Bounds on the lowest ²Σ⁺ and ⁴Σ⁺ levels of LiHeH₂⁴⁺ (line, R = 1.25 bohr)

Three electrons move in the continuum around fixed nuclei: H(1), Li, He and H(2) lie on a line in that order, with spacing R, where R = 1.25. In atomic units Ĥ = h₁ + h₂ + h₃ + 1/r₁₂ + 1/r₁₃ + 1/r₂₃, with h = −∇²/2 − 1/r_H(1) − 3/r_Li − 2/r_He − 1/r_H(2). Energies omit the nuclear repulsion, 2/1.25 + 3/1.25 + 6/1.25 + 2/2.5 + 3/2.5 + 1/3.75 ≈ 11.067. The point group is C∞v, of whose rotations about the z axis only multiples of 45° are used to sort the states. In each of the sectors ²Σ⁺ (totally symmetric) and ⁴Σ⁺, the levels are E₀ ≤ E₁ ≤ …, with each multiplet counted once. Enclose E₀.

Bounds are rounded outwards (lower ones and ρ down, upper ones up). Percentage gaps come from the printed numbers.

The simplest bound unites the centres. With the hydrogen-like g_A = −∇²/2 − 7/r_A, h = (1/7)g_H(1) + (3/7)g_Li + (2/7)g_He + (1/7)g_H(2), so dropping the repulsion and filling each g's shells gives at least −55.125 for doublets (1s² 2s) and −36.75 for quartets (1s 2s 2p). The states of h below −1.12 are counted by the eigenvalues above 1 of its Birman–Schwinger kernel. Expanding that in 2024 Sturmians, with a bound on the rest, shows that eigenvalue number 31 is at most 0.981, so there are only 30: 10×σ + 6×π + 3×δ + φ. Gaussian orbitals |i⟩ approximate those, and 4×σ + 2×π more allow for correlation. Bounds on their residuals prove h ≥ Σ eᵢ|i⟩⟨i| − 1.12(1 − P), where P projects on all 38. These are the main ones used below, with their radius about the centre of charge, their mean inverse distance from each kind of centre (which shows where they sit) and their e:

orbital | √⟨r²⟩ | ⟨1/r_H(1)⟩ | ⟨1/r_Li⟩ | ⟨1/r_He⟩ | ⟨1/r_H(2)⟩ | e
1σ | 0.754 | 0.77 | 2.91 | 0.90 | 0.42 | −7.359
2σ | 1.04 | 0.47 | 1.01 | 2.11 | 0.77 | −5.253
3σ | 1.80 | 1.27 | 0.93 | 0.57 | 0.46 | −3.455
1π | 1.37 | 0.55 | 0.92 | 0.76 | 0.45 | −3.404
4σ | 2.0 | 0.44 | 0.74 | 0.78 | 1.14 | −2.940
5σ | 1.9 | 0.55 | 0.63 | 0.82 | 0.48 | −2.634
1δ | 2.2 | 0.42 | 0.54 | 0.51 | 0.38 | −2.040
6σ | 3.0 | 0.56 | 0.54 | 0.43 | 0.40 | −1.794
1φ | 3.2 | 0.31 | 0.36 | 0.35 | 0.30 | −1.325

Without repulsion a configuration has its bare energy, the sum of its e. Bazley's projection restores part of the repulsion: by Cauchy–Schwarz, 1/r₁₂ is at least the operator that is (Q r₁₂ Q)⁻¹ on a set Q of orbital pairs and 0 elsewhere. One use of it is to split Ĥ into pairs, as half the sum of hᵢ + hⱼ + 2/rᵢⱼ. Each term is then above −11.160 (³Σ⁺) as a triplet and −11.935 (¹Σ⁺) as a singlet. That gives (3/4)(−11.160 − 11.935) ≥ −17.322 for doublets, which have on average 3/2 pairs of each kind, and (3/2)(−11.160) ≥ −16.740 for quartets, whose three pairs are all triplets. With the three projected repulsions kept together, a state with an electron outside P is only known to lie above the other two electrons' bound plus that electron's −1.12. That is a ceiling on the bounds, at −13.209 − 1.12 = −14.329 for doublets and −11.870 − 1.12 = −12.990 for quartets. With all pairs in Q, the sectors with the lowest bounds are:

sector | lowest configuration | bare | configurations | E₀ ≥
²Σ⁺ | (1σ)² 2σ | −7.359 − 7.359 − 5.253 = −19.971 | 2189 | −16.887
²Π | (1σ)² 1π | −7.359 − 7.359 − 3.404 = −18.122 | 3086 | −15.171
²Δ | (1σ)² 1δ | −7.359 − 7.359 − 2.040 = −16.758 | 2243 | ceiling
²Φ | (1σ)² 1φ | −7.359 − 7.359 − 1.325 = −16.043 | 1483 | ceiling
⁴Σ⁺ | 1σ 2σ 3σ | −7.359 − 5.253 − 3.455 = −16.067 | 906 | −14.148
⁴Π | 1σ 2σ 1π | −7.359 − 5.253 − 3.404 = −16.016 | 1444 | −13.911
⁴Δ | 1σ 2σ 1δ | −7.359 − 5.253 − 2.040 = −14.652 | 1030 | −13.002
⁴Σ⁻ | 1σ (1π)² | −7.359 − 3.404 − 3.404 = −14.167 | 710 | ceiling
⁴Φ | 1σ 2σ 1φ | −7.359 − 5.253 − 1.325 = −13.937 | 674 | ceiling

The next bare energies in ²Σ⁺ are (1σ)² 3σ at −18.173, 1σ (2σ)² at −17.865 and (1σ)² 4σ at −17.658. The next bare energies in ⁴Σ⁺ are 1σ 2σ 4σ at −15.552, 1σ 2σ 5σ at −15.246 and 1σ 2σ 6σ at −14.406. With Q limited to pairs of the lowest orbitals (36 s in all), the ceiling and the first two levels' bounds are:

orbitals | ²Σ⁺ ceiling | E₀ ≥ | E₁ ≥ | ⁴Σ⁺ ceiling | E₀ ≥ | E₁ ≥
2 | −14.497 | −17.162 | −16.833 | −13.049 | −15.385 | −14.870
3 | −14.472 | −17.126 | −16.293 | −13.034 | −14.855 | −14.549
5 | −14.466 | −17.119 | −16.287 | −13.034 | −14.855 | −14.549
7 | −14.444 | −17.066 | −15.518 | −13.020 | −14.239 | −13.808
13 | −14.440 | −17.058 | −15.511 | −13.019 | −14.236 | −13.805
18 | −14.426 | −17.032 | −15.476 | −13.012 | −14.206 | −13.776
30 | −14.422 | −17.022 | −15.466 | −13.008 | −14.196 | −13.764
33 | −14.370 | −16.942 | −15.402 | −12.998 | −14.168 | −13.733
38 | −14.329 | −16.887 | −15.351 | −12.990 | −14.148 | −13.713

For a normalized ψ of K symmetrized correlated Gaussians, λ = ⟨Ĥ⟩ is an upper bound and r = (Ĥ − λ)ψ is the residual. If λ < ρ ≤ E₁, then (Ĥ − E₀)(Ĥ − ρ) ≥ 0, which gives Temple's E₀ ≥ λ − ‖r‖²/(ρ − λ). Even with half its kinetic energy, h is certified to stay above −13.2. So with T the electrons' kinetic energy and any s > 0, Ĥ + c ≥ (T + s)/2 for c = 39.6 + s/2. Dividing the product by Ĥ + c discounts the residual's short wavelengths, and gives the weighted bound E₀ ≥ λ − μ(ρ + c)/(ρ − λ) for a certified μ ≥ 2⟨r|(T + s)⁻¹|r⟩. Both norms are rounded up far enough to cover the rounding of λ.

²Σ⁺ has ρ = −15.351, s = 10 and c = 44.6:

K | λ | ‖r‖² | μ | Temple's bound | weighted bound | seconds
4 | −16.449 | 31.4 | 0.287 | −45.1 | −24.095 | 0.2
8 | −16.573 | 24.9 | 0.163 | −37.0 | −20.475 | 0.6
16 | −16.646 | 21.5 | 0.0962 | −33.3 | −18.819 | 1.3
32 | −16.686 | 10.8 | 0.0314 | −24.78 | −17.374 | 3.3
64 | −16.700 | 6.93 | 0.0107 | −21.84 | −16.932 | 11
128 | −16.7048 | 4.20 | 0.00308 | −19.81 | −16.7714 | 39
256 | −16.7059 | 1.82 | 0.000648 | −18.05 | −16.7199 | 170

In the last row ρ − λ = 1.3549, so the weighted bound subtracts 0.000648·29.249/1.3549 ≤ 0.0140.

⁴Σ⁺ has ρ = −13.713, s = 10 and c = 44.6:

K | λ | ‖r‖² | μ | Temple's bound | weighted bound | seconds
4 | −13.794 | 24.3 | 0.263 | −313.8 | −114.082 | 0.2
8 | −13.937 | 22.8 | 0.185 | −115.8 | −39.447 | 0.5
16 | −14.027 | 16.4 | 0.0986 | −66.3 | −23.726 | 1.3
32 | −14.078 | 11.7 | 0.0447 | −46.2 | −17.861 | 3.3
64 | −14.097 | 6.75 | 0.0145 | −31.7 | −15.264 | 12
128 | −14.103 | 4.16 | 0.00392 | −24.8 | −14.414 | 46
256 | −14.1048 | 1.85 | 0.000829 | −18.83 | −14.1702 | 170

In the last row ρ − λ = 0.3918, so the weighted bound subtracts 0.000829·30.887/0.3918 ≤ 0.0654.

Here are the lower bounds together. In brackets is each one's gap to the best upper bound, relative to the ionization energy (the ion's ground energy, from a separate trial function, less this level's upper bound: −13.089 + 16.705 = 3.616 for ²Σ⁺) and the mean electron repulsion (1.851 for ⁴Σ⁺).

method | ²Σ⁺ | ⁴Σ⁺
united centres | −55.125 (1062%) | −36.75 (1223%)
bare | −19.971 (90%) | −16.067 (106%)
pairs | −17.322 (17%) | −16.740 (142%)
Bazley, 38 orbitals | −16.887 (5.0%) | −14.148 (2.3%)
Temple | −18.05 (37%) | −18.83 (255%)
weighted | −16.7199 (0.39%) | −14.1702 (3.5%)
E₀ ∈ | [−16.7199, −16.7059] | [−14.148, −14.1048]

⁴Σ⁺ − ²Σ⁺ is in [2.5579, 2.6151], and the first row whose bound on ⁴Σ⁺ proves that order is "bare". Adding at least 11.066 for the centres puts ²Σ⁺ above −5.654, at least 3.568 above separated ground-state Li⁺ + He⁺ + H⁺ + H⁺ (at most −(3 − 5/16)² − 2 ≤ −9.222, by a screened 1s² trial function). Adding at least 11.066 for the centres puts ⁴Σ⁺ above −3.082, at least 3.918 above separated ground-state Li²⁺ + He⁺ + H + H⁺ (−9/2 − 2 − 1/2 = −7). The lowest doublet is ²Σ⁺, as the same methods give ²Π ≥ −15.171 and at least −14.329 in every other sector. The lowest quartet is ⁴Σ⁺, as the same methods give ⁴Π ≥ −13.911, ⁴Δ ≥ −13.002 and at least −12.990 in every other sector. The last trial functions have these means, which are not bounds (Σ runs over the electrons or their pairs, and equivalent centres are averaged):

state | kinetic energy | r₁₂ | Σ1/rᵢⱼ | Σ1/r_H(1) | Σ1/r_Li | Σ1/r_He | Σ1/r_H(2)
²Σ⁺ | 9.808 | 1.36 | 3.003 | 2.004 | 6.096 | 3.760 | 1.705
⁴Σ⁺ | 8.880 | 1.97 | 1.851 | 2.475 | 4.622 | 3.418 | 1.659